Certified bond orders and spin densities of a seven-site cluster with 15 bonds in the Hubbard model

The seven sites have one orbital each, and the 15 bonds are 1–2–…–7, 1–3, 1–5, 1–7, 2–5, 2–7, 3–6, 3–7, 4–6 and 5–7. The Hamiltonian is H = −t Σ hᵢⱼ + U Σ nᵢ↑nᵢ↓, where hᵢⱼ = Σσ (c†ᵢσ cⱼσ + h.c.) hops along a bond. Here t = 1 and U = 8, so energies are in units of t.

Consider the lowest state of this finite lattice model with five electrons and total spin S = Sᶻ = 1/2, or the equal mixture if there are several. We bound its expectation values of 12 local operators X, such as h₁₂, Sᶻ₃, n₇↑n₇↓ and S₄·S₆. A bond's order is ⟨hᵢⱼ⟩/2.

Bounds are rounded outwards (lower ones down, upper ones up, after a tiny safety margin that can shift even round values). Ratios and percentages come from the printed numbers.

The one-electron levels are −4.379, −1.092, 0, 0.421, 1, 1.666 and 2.384, so five free electrons leave an open shell, with one in the orbital at 0. Site by site, the frontier orbital is (0, 0, 0.71, 0, −0.71, 0, 0) at 0. A Lanczos vector of spin 1/2 over 735 determinants shows that the lowest doublet has ⟨H⟩ ≤ −7.6188, against −6.2619 for the best determinant found, a correlation energy of 1.3569. So that doublet's ⟨X⟩ lies between the least and greatest values over all moments that obey its ceiling on ⟨H⟩, make ⟨A†B⟩ a positive semidefinite matrix, and have ⟨A†Z⟩ = 0 for Z = Σnᵢ − 5 and the total Sᶻ − 1/2 and S⁺. They are also invariant under the four permutations of the sites that preserve H. A and B run over 1, cᵢσ, nᵢ, nᵢ↑nᵢ↓, cᵢ↑cᵢ↓ and the spins Sᵢ and the families below, together with adjoints, spin-rotated images and i ↔ j.

level | added | moments | ⟨H⟩ ≥ | room under the ceiling | room/correlation energy | seconds for all X
1 | nᵢ↓cᵢ↑ on the 7 sites | 233 | −8.5438 | 0.9250 | 68% | 1.5
2 | Sᶻᵢcⱼ↑ + S⁻ᵢcⱼ↓ on the 15 bonds | 741 | −7.8238 | 0.2050 | 15% | 11
3 | Sᶻᵢcₖ↑ + S⁻ᵢcₖ↓ on the 6 pairs i, k two bonds apart; Sᶻᵢ(nⱼ↓ − ½)cⱼ↑ + S⁻ᵢ(nⱼ↑ − ½)cⱼ↓ on the 15 bonds | 1913 | −7.6602 | 0.0414 | 3.1% | 120
4 | stationarity conditions, ⟨[H, A†B]⟩ = 0, true of any eigenstate, for A and B of the form cᵢ↑ or nᵢ↓cᵢ↑ | 1977 | −7.6596 | 0.0408 | 3.0% | 120

Each end of each interval on ⟨X⟩ has its own verified certificate.

X | free electrons | level 1 | level 2 | level 3 | level 4 | symmetry-averaged trial state
h₁₂ | 1.263 | [−0.35, 1.57] | [0.57, 1.29] | [0.881, 1.144] | [0.902, 1.101] | 1.022
h₁₃ | 0.495 | [0.05, 0.88] | [0.23, 0.63] | [0.331, 0.507] | [0.359, 0.478] | 0.414
h₁₇ | 0.953 | [−0.13, 1.22] | [0.40, 1.08] | [0.730, 0.987] | [0.762, 0.955] | 0.890
h₃₄ | 0.605 | [−0.10, 1.09] | [0.26, 0.78] | [0.403, 0.623] | [0.439, 0.588] | 0.504
h₆₇ | 0.249 | [−0.52, 1.43] | [−0.03, 0.91] | [0.179, 0.615] | [0.232, 0.560] | 0.361
h₁₂ − h₆₇ | 1.014 | [−0.98, 1.68] | [−0.01, 1.10] | [0.376, 0.862] | [0.415, 0.813] | 0.661
Sᶻ₃ | 0.250 | [−0.23, 0.34] | [−0.03, 0.32] | [0.189, 0.297] | [0.192, 0.295] | 0.284
Sᶻ₆ | 0.000 | [−0.25, 0.49] | [−0.23, 0.31] | [−0.111, 0.083] | [−0.108, 0.077] | −0.046
n₆↑n₆↓ | 0.142 | [−0.001, 0.182] | [0.001, 0.091] | [0.0134, 0.0563] | [0.0204, 0.0443] | 0.0319
n₇↑n₇↓ | 0.050 | [−0.001, 0.169] | [0.000, 0.071] | [0.0078, 0.0397] | [0.0125, 0.0316] | 0.0208
S₃·S₄ | −0.034 | [−0.68, 0.62] | [−0.33, 0.13] | [−0.140, 0.067] | [−0.136, 0.062] | −0.016
S₄·S₆ | −0.230 | [−0.72, 0.72] | [−0.58, −0.06] | [−0.498, −0.285] | [−0.487, −0.291] | −0.420

Level 3 proves that ⟨h₁₂⟩ > ⟨h₆₇⟩, that the interaction lowers ⟨n₇↑n₇↓⟩ and that the interaction lowers ⟨S₄·S₆⟩. No level proves that the spin density on site 6 is negative, as in the trial state. Subtracting level 4's intervals of h₁₂ and h₆₇ would give [0.342, 0.869], 1.32 times as wide as bounding the difference itself. Stationarity narrows the intervals by 4% for S₃·S₄ up to 44% for n₆↑n₆↓.

A worse trial state raises the ceiling. At level 3 the interval for h₆₇ then grows like this:

ceiling raised by | room | interval | width/√room
0 | 0.0414 | [0.179, 0.615] | 2.1
0.04 | 0.0814 | [0.090, 0.697] | 2.1
0.1 | 0.1414 | [−0.010, 0.785] | 2.1
0.6 | 0.6414 | [−0.464, 1.133] | 2.0

From the first row to the third, the width goes as the room to the power 0.49, near the ½ expected if the least energy at fixed ⟨X⟩ is quadratic in ⟨X⟩.